Is there a bond in the 1sσg state of an electron and the charges 0.5 and 0.5?

An electron in ℝ³ has H = −½Δ − 0.5/r_A − 0.5/r_B in atomic units, with A and B fixed R apart. In ξ = (r_A+r_B)/R and η = (r_B−r_A)/R, the level that becomes 1s in the united atom, 1sσg, has axial angular momentum m = 0, no node in ξ and no node in η. With its energy E(R), does W = E + 0.25/R have a well, or dip under its limit at infinite R?

Bounds are rounded outwards (lower ones down, upper ones up), with the well's depth and R²E rounded down, and distances after "good to" up. The percentage comes from the printed numbers.

At large R, 1sσg becomes the symmetric pair of n = 1 parabolic states with n₁ = 0, n₂ = 0, at −1/8. There W ≈ −1/8 − 1/(4R) (uncertified), which attracts at long range through the charges 0.5 and −0.5 of the fragments.

With E = −2p²/R², 2r_Ar_B(H−E) is the sum of X = −∂(ξ²−1)∂ + p²(ξ²−1) − Rξ on ξ > 1 and Y = −∂(1−η²)∂ + p²(1−η²) on |η| < 1. X's lowest eigenvalue α and Y's lowest β grow with p and cancel at the level, so 1sσg lies above a trial energy exactly when α + β > 0 there. On Laguerre and Legendre series, X and Y are diagonal plus a sum of squares. Dropping the squares beyond a cut gives exact floors under α and β, and zeroing the coefficients beyond it gives ceilings.
An uncertified scan of the curve suggests three distances, and their energies the trial value W = −0.237, where p² = 0.125R + 0.1185R²:
R = 1.5, p² ≈ 0.45413: α ≥ −0.27 and β ≥ 0.29, so α + β ≥ 0.02.
R = 2, p² ≈ 0.72400: α ≤ −0.479 and β ≤ 0.475, so α + β ≤ −0.004.
R = 2.5, p² ≈ 1.0531: α ≥ −0.675 and β ≥ 0.685, so α + β ≥ 0.01.
So W is under −0.237 at 2 but above it at 1.5 and 2.5, and has a minimum between. Shorter cuts at N Laguerre and L Legendre terms of the right parity show how many that takes:
N | L | W(1.5) ≥ | W(2) ≤ | W(2.5) ≥ | well? | time
2 | 2 | −0.2291 | −0.2378 | −0.2358 | yes | 3 ms
3 | 3 | −0.2290 | −0.2379 | −0.2355 | yes | 4 ms

Closer triples narrow it. W(2.1) is at least 6.6×10⁻⁵ under W(2) and 0.00027 under W(2.2). W(2.06) is at least 1.2×10⁻⁵ under W(2.04) and 2.0×10⁻⁶ under W(2.08). W(2.068) is at least 1.3×10⁻⁸ under W(2.066) and 1.3×10⁻⁷ under W(2.07). So a minimum lies within 0.002 of 2.068, where W ≤ −0.238.

Here are more enclosures along 1sσg. The kinetic energy T, and W's slope, which the virial theorem gives as −(W+T)/R from unrounded values, are uncertified.
R | E | W + 1/8 | T | slope
1.2 | [−0.418, −0.417] | [−0.085, −0.083] | 0.325 | −0.096
1.7 | [−0.382, −0.381] | [−0.110, −0.108] | 0.269 | −0.020
2.1 | [−0.358, −0.357] | [−0.114, −0.112] | 0.236 | 0.001
2.6 | [−0.331, −0.330] | [−0.110, −0.108] | 0.204 | 0.012
3.3 | [−0.301, −0.300] | [−0.101, −0.099] | 0.172 | 0.016
5.2 | [−0.244, −0.243] | [−0.071, −0.069] | 0.128 | 0.013
8 | [−0.200, −0.199] | [−0.044, −0.042] | 0.110 | 0.0073

To cover the gaps between these points, note that the product RE falls as R grows, with slope −T. So a floor under E at R keeps W ≥ −0.35 inwards as far as (RE + 0.25)/(−0.35):
E(8) ≥ −0.2 gives RW ≥ −1.35, good to 3.9.
E(3.9) ≥ −0.279 gives RW ≥ −0.8381, good to 2.4.
E(2.4) ≥ −0.341 gives RW ≥ −0.5684, good to 1.63.
E(1.63) ≥ −0.387 gives RW ≥ −0.38081, good to 1.09.
E(1.09) ≥ −0.427 gives RW ≥ −0.21543, good to 0.62.
E(0.62) ≥ −0.466 gives RW ≥ −0.03892, good to 0.12.
E(0.2) ≥ −0.495 gives RW ≥ 0.151, good to 0.
That is 7 steps. W ≥ −0.26 takes 16 steps (90 ms). W ≥ −0.241 takes 48 steps (0.3 s).

As the lowest level of its symmetry, 1sσg also has a concave R²E, since in lengths scaled by R it is the minimum of expectation values that are linear in R. So its chords are floors. W ≥ −0.26 takes 5 chords, among them (coefficients rounded)
0.5 to 1: R²E from −0.1187 to −0.434, so W ≥ 0.1966/R² − 0.3806/R ≥ −0.184
1 to 2: R²E from −0.434 to −1.452, so W ≥ 0.584/R² − 0.768/R ≥ −0.253
2 to 4: R²E from −1.452 to −4.42, so W ≥ 1.516/R² − 1.234/R ≥ −0.252
4 to 8: R²E from −4.42 to −12.74, so W ≥ 3.9/R² − 1.83/R ≥ −0.215
The closer floor −0.2383 takes 12 chords.

So the least W for R ≤ 8 is in [−0.2383, −0.238], a gap of 0.27% of the depth 0.113 that comes next. 1sσg is bound by at least 0.113 hartree (3.0 eV) against −1/8. Multiplying both charges by t, at R/t, multiplies E by t² and the repulsion by t³, so it stays bound for t < 1 + 0.113×2.068/0.25, which is at least 1.93.